The total spin of the ground state of a Heisenberg magnet on a ring of ten sites

Site i has spin sᵢ and spin vector Sᵢ (ħ = 1). How large can the total spin of a ground state be, and how much does a larger spin cost?
  H = S₁·S₂ + S₁·S₁₀ + S₂·S₃ + S₃·S₄ + S₄·S₅ + S₅·S₆ + S₆·S₇ + S₇·S₈ + S₈·S₉ + S₉·S₁₀, with all spins 1/2

Bounds are rounded outwards (lower ones down, upper ones up). Percentages come from the rounded numbers as printed.

First take 2a + 2b + c + d, where a = (1,2)(3,4)(5,6)(7,8)(9,10), b = (1,10)(2,3)(4,5)(6,7)(8,9), c = (1,2)(3,4)(5,10)(6,7)(8,9), d = (1,6)(2,3)(4,5)(7,8)(9,10) are products of singlets (↑↓ − ↓↑)/√2. Between two of them, Sᵢ·Sⱼ is −3/4 or 3/4 times the overlap if their bonds link i to j in an odd or even number of steps, and otherwise 0. So
  ⟨a|H|a⟩ = (3/4)(−1 − 1 − 1 − 1 − 1) = −15/4
  ⟨a|b⟩ = 1/16, ⟨a|H|b⟩ = (3/64)(−1 − 1 − 1 − 1 − 1 − 1 − 1 − 1 − 1 − 1) = −15/32
  ⟨a|c⟩ = 1/4, ⟨a|H|c⟩ = (3/16)(−1 − 1 − 1 − 1 − 1 − 1 − 1) = −21/16
  ⟨a|d⟩ = 1/4, ⟨a|H|d⟩ = (3/16)(−1 − 1 − 1 − 1 − 1 − 1 − 1) = −21/16
  ⟨b|H|b⟩ = (3/4)(−1 − 1 − 1 − 1 − 1) = −15/4
  ⟨b|c⟩ = 1/4, ⟨b|H|c⟩ = (3/16)(−1 − 1 − 1 − 1 − 1 − 1 − 1) = −21/16
  ⟨b|d⟩ = 1/4, ⟨b|H|d⟩ = (3/16)(−1 − 1 − 1 − 1 − 1 − 1 − 1) = −21/16
  ⟨c|H|c⟩ = (3/4)(−1 − 1 − 1 − 1) = −3
  ⟨c|d⟩ = 1/16, ⟨c|H|d⟩ = (3/64)(−1 − 1 − 1 − 1 − 1 − 1 − 1 − 1 − 1 − 1) = −15/32
  ⟨d|H|d⟩ = (3/4)(−1 − 1 − 1 − 1) = −3
and ⟨H⟩ = [4·(−15/4) + 8·(−15/32) + 4·(−21/16) + 4·(−21/16) + 4·(−15/4) + 4·(−21/16) + 4·(−21/16) − 3 + 2·(−15/32) − 3]/[4 + 8·(1/16) + 4·(1/4) + 4·(1/4) + 4 + 4·(1/4) + 4·(1/4) + 1 + 2·(1/16) + 1] = −329/78 ≤ −4.2179.

Two groups of sites whose spins add up to p and q have, at total spin S, a scalar product of at least [S(S+1) − p(p+1) − q(q+1)]/2. When a block's field μ equals one of its allowed values of S, S(S+1)/2 − μS is least there. A multiplet of spin 2 or more has a member with Σᵢ Sᵢᶻ ≥ 2. On it, write H as the sum of the left sides in
  S₁·S₂ − (S₁ + S₂)ᶻ ≥ (2 − 2·(3/4))/2 − 1 = −3/4
  S₁·S₁₀ − (S₁ + S₁₀)ᶻ ≥ −3/4
  S₂·S₃ − (S₂ + S₃)ᶻ ≥ −3/4
  S₃·S₄ − (S₃ + S₄)ᶻ ≥ −3/4
  S₄·S₅ − (S₄ + S₅)ᶻ ≥ −3/4
  S₅·S₆ − (S₅ + S₆)ᶻ ≥ −3/4
  S₆·S₇ − (S₆ + S₇)ᶻ ≥ −3/4
  S₇·S₈ − (S₇ + S₈)ᶻ ≥ −3/4
  S₈·S₉ − (S₈ + S₉)ᶻ ≥ −3/4
  S₉·S₁₀ − (S₉ + S₁₀)ᶻ ≥ −3/4
  2Σᵢ Sᵢᶻ ≥ 4
The shared terms add up: −1 − 1 + 2 = 0 for S₁ᶻ, S₂ᶻ, S₁₀ᶻ, S₃ᶻ, S₄ᶻ, S₅ᶻ, S₆ᶻ, S₇ᶻ, S₈ᶻ, S₉ᶻ. So its energy is at least −7/2 = −3.5.

Every ground state therefore has spin at most 1, and reaching spin 2 costs at least −7/2 + 329/78 = 28/39 ≥ 0.7179. Numerically (uncertified) the two energies are −4.515 and −2.976, so that is 47% of the true cost.